A quantum dot of 17 unit cubes in three layers

Layer 1:
· · ·
A B C
D E ·

Layer 2:
F G ·
H I J
K L ·

Layer 3:
· · ·
M N O
P Q ·

Layers are stacked along z, with x to the right and y up the page. Bound the lowest eigenvalue λ of the continuum −∇² in the union of A to Q, with ψ = 0 on its surface. How much does λ rise when one cube is removed?

Bounds, including those on each rise, are rounded outwards (lower ones down, upper ones up). Gaps and rises come from the printed bounds.

Enlarging the dot lowers λ, so the enclosing 3×3×3 box gives λ ≥ π²(1/9 + 1/9 + 1/9) ≥ 3.289. The ball of the same volume 17, with a radius just under 1.5951, lies lower too (Faber–Krahn), so λ ≥ π²/1.5951² ≥ 3.879. Along a wall-to-wall chord of length ℓ, the kinetic energy is at least π²/ℓ² per unit probability. Summed over the axis-parallel chords through a point, 1/ℓ² is 1/9 + 1/9 + 1/9 = 1/3 in H and I; 1/9 + 1/9 + 1/4 = 17/36 in A, B, K, L, M and N; 1/9 + 1/4 + 1/4 = 11/18 in D, E, P and Q; 1/9 + 1/9 + 1 = 11/9 in C, J and O; 1/9 + 1/4 + 1 = 49/36 in F and G. So λ ≥ π²/3 ≥ 3.289.

A plane section, which costs at least its own lowest level (certified separately), can replace two of the chords. Each cube then pays for its section and for the chord normal to it.

normal | sections and their lower bounds | a cheapest cube | λ ≥
x | ADFHKMP, BEGILNQ 3.26; CJO 10.96 | A: 3.26 + π²/9 | 4.35
y | ABCHIJMNO 2.19; DEKLPQ 3.56; FG 12.33 | H: 2.19 + π²/9 | 3.28
z | FGHIJKL 3.26; ABCDE, MNOPQ 4.69 | H: 3.26 + π²/9 | 4.35

The inscribed 2×2×3 box ABDEHIKLMNPQ gives λ ≤ 11π²/18 ≤ 6.032. A better trial state mixes the normalized ground states of three boxes, each extended by zero: u₁ on ABDEHIKLMNPQ (2×2×3, level 6.032), u₂ on ABCHIJMNO (3×1×3, level 12.07) and u₃ on FGHIKL (2×3×1, level 13.44). Where they overlap, (∫uᵢuⱼ, ∫∇uᵢ·∇uⱼ) is (0.486, 2.27) for u₁u₂; (0.580, 2.71) for u₁u₃; (0.415, 1.37) for u₂u₃. These are rounded to the safe side, and ψ = 10u₁ + u₂ + u₃ has ∫ψ² ≥ 124.15 and ∫|∇ψ|² ≤ 731.05, so λ ≤ 5.889.

Hersch's method gives each shared face its own number p, and adds p∫ψ² over that face to the energy on one side and −p∫ψ² on the other, which changes nothing in total. Each cube then separates into intervals with these Robin coefficients at their ends (∞ at walls), and λ is at least the lowest cube's level. The table gives each interval's two coefficients and its ground state, with rounded constants and coordinates measured within the cube, and adds up the exact levels, each rounded down.

cube | x ends: ground state | y | z | level ≥
A | (∞, −0.2): sin(1.43x) | (0.2, ∞): sin(1.69(1−y)) | (∞, −0.9): sin(0.542z) | 2.05 + 2.85 + 0.29 = 5.19
B | (0.2, 2.3): sin(1.24(1−x) + 0.49) | (0.5, ∞): sin(1.84(1−y)) | (∞, −0.9): sin(0.542z) | 1.53 + 3.37 + 0.29 = 5.19
C | (−2.3, ∞): sinh(2.25(1−x)) | (∞, ∞): sin(πy) | (∞, −0.8): sin(0.759z) | −5.06 + 9.86 + 0.57 = 5.37
D | (∞, −0.2): sin(1.43x) | (∞, −0.2): sin(1.43y) | (∞, −0.6): sin(1.05z) | 2.05 + 2.05 + 1.10 = 5.20
E | (0.2, ∞): sin(1.69(1−x)) | (∞, −0.5): sin(1.17y) | (∞, −0.6): sin(1.05z) | 2.85 + 1.35 + 1.10 = 5.30
F | (∞, −0.4): sin(1.26x) | (−2.5, ∞): sinh(2.46(1−y)) | (∞, ∞): sin(πz) | 1.59 − 6.08 + 9.86 = 5.37
G | (0.4, ∞): sin(1.79(1−x)) | (−2.8, ∞): sinh(2.78(1−y)) | (∞, ∞): sin(πz) | 3.20 − 7.72 + 9.86 = 5.34
H | (∞, −0.2): sin(1.43x) | (0.2, 2.5): sin(1.26(1−y) + 0.47) | (0.9, 0.9): cos(1.25z − 0.62) | 2.05 + 1.58 + 1.55 = 5.18
I | (0.2, 2.5): sin(1.26(1−x) + 0.47) | (0.5, 2.8): sin(1.43(1−y) + 0.47) | (0.9, 0.9): cos(1.25z − 0.62) | 1.58 + 2.05 + 1.55 = 5.18
J | (−2.5, ∞): sinh(2.46(1−x)) | (∞, ∞): sin(πy) | (0.8, 0.8): cos(1.19z − 0.59) | −6.08 + 9.86 + 1.40 = 5.18
K | (∞, −0.2): sin(1.43x) | (∞, −0.2): sin(1.43y) | (0.6, 0.6): cos(1.04z − 0.52) | 2.05 + 2.05 + 1.08 = 5.18
L | (0.2, ∞): sin(1.69(1−x)) | (∞, −0.5): sin(1.17y) | (0.6, 0.6): cos(1.04z − 0.52) | 2.85 + 1.35 + 1.08 = 5.28
M | (∞, −0.2): sin(1.43x) | (0.2, ∞): sin(1.69(1−y)) | (−0.9, ∞): sin(0.542(1−z)) | 2.05 + 2.85 + 0.29 = 5.19
N | (0.2, 2.3): sin(1.24(1−x) + 0.49) | (0.5, ∞): sin(1.84(1−y)) | (−0.9, ∞): sin(0.542(1−z)) | 1.53 + 3.37 + 0.29 = 5.19
O | (−2.3, ∞): sinh(2.25(1−x)) | (∞, ∞): sin(πy) | (−0.8, ∞): sin(0.759(1−z)) | −5.06 + 9.86 + 0.57 = 5.37
P | (∞, −0.2): sin(1.43x) | (∞, −0.2): sin(1.43y) | (−0.6, ∞): sin(1.05(1−z)) | 2.05 + 2.05 + 1.10 = 5.20
Q | (0.2, ∞): sin(1.69(1−x)) | (∞, −0.5): sin(1.17y) | (−0.6, ∞): sin(1.05(1−z)) | 2.85 + 1.35 + 1.10 = 5.30

Hence λ ≥ 5.18, set by H, I, J and K, which beats the planes' 4.35. Subdividing tightens this. Each row below uses the optimal p on its grid for the lower bound, and Rayleigh–Ritz with piecewise triquadratic functions for the upper one. Graded parts grow as 1:3:5 from both ends.

parts per side | numbers p | functions | lower | upper | gap/upper | time
1 | 28 | 61 | 5.22 | 5.57 | 6.3% | 10 ms
2 equal | 316 | 755 | 5.29 | 5.51 | 4.0% | 50 ms
4 equal | 2896 | 7303 | 5.38 | 5.49 | 2.0% | 0.7 s
4 graded | 2896 | 7303 | 5.412 | 5.480 | 1.2% | 1.0 s
6 graded | 10188 | 26171 | 5.441 | 5.476 | 0.64% | 9.1 s

Removing a cube can only raise λ. The same method encloses the new level, here for seven of the cubes, favouring the well-occupied ones, beside the (uncertified) probability that each held before. Rises are measured from [5.441, 5.476].

removed | probability | lower | upper | rise
A | 4.3% | 6.24 | 6.37 | 13% to 18%
D | 3.6% | 6.09 | 6.23 | 11% to 15%
G | 0.6% | 5.682 | 5.726 | 3.7% to 5.3%
H | 16% | 8.46 | 8.78 | 54% to 62%
I | 22% | 9.35 | 9.60 | 70% to 77%
K | 11% | 7.54 | 7.85 | 37% to 45%
L | 13% | 8.13 | 8.44 | 48% to 56%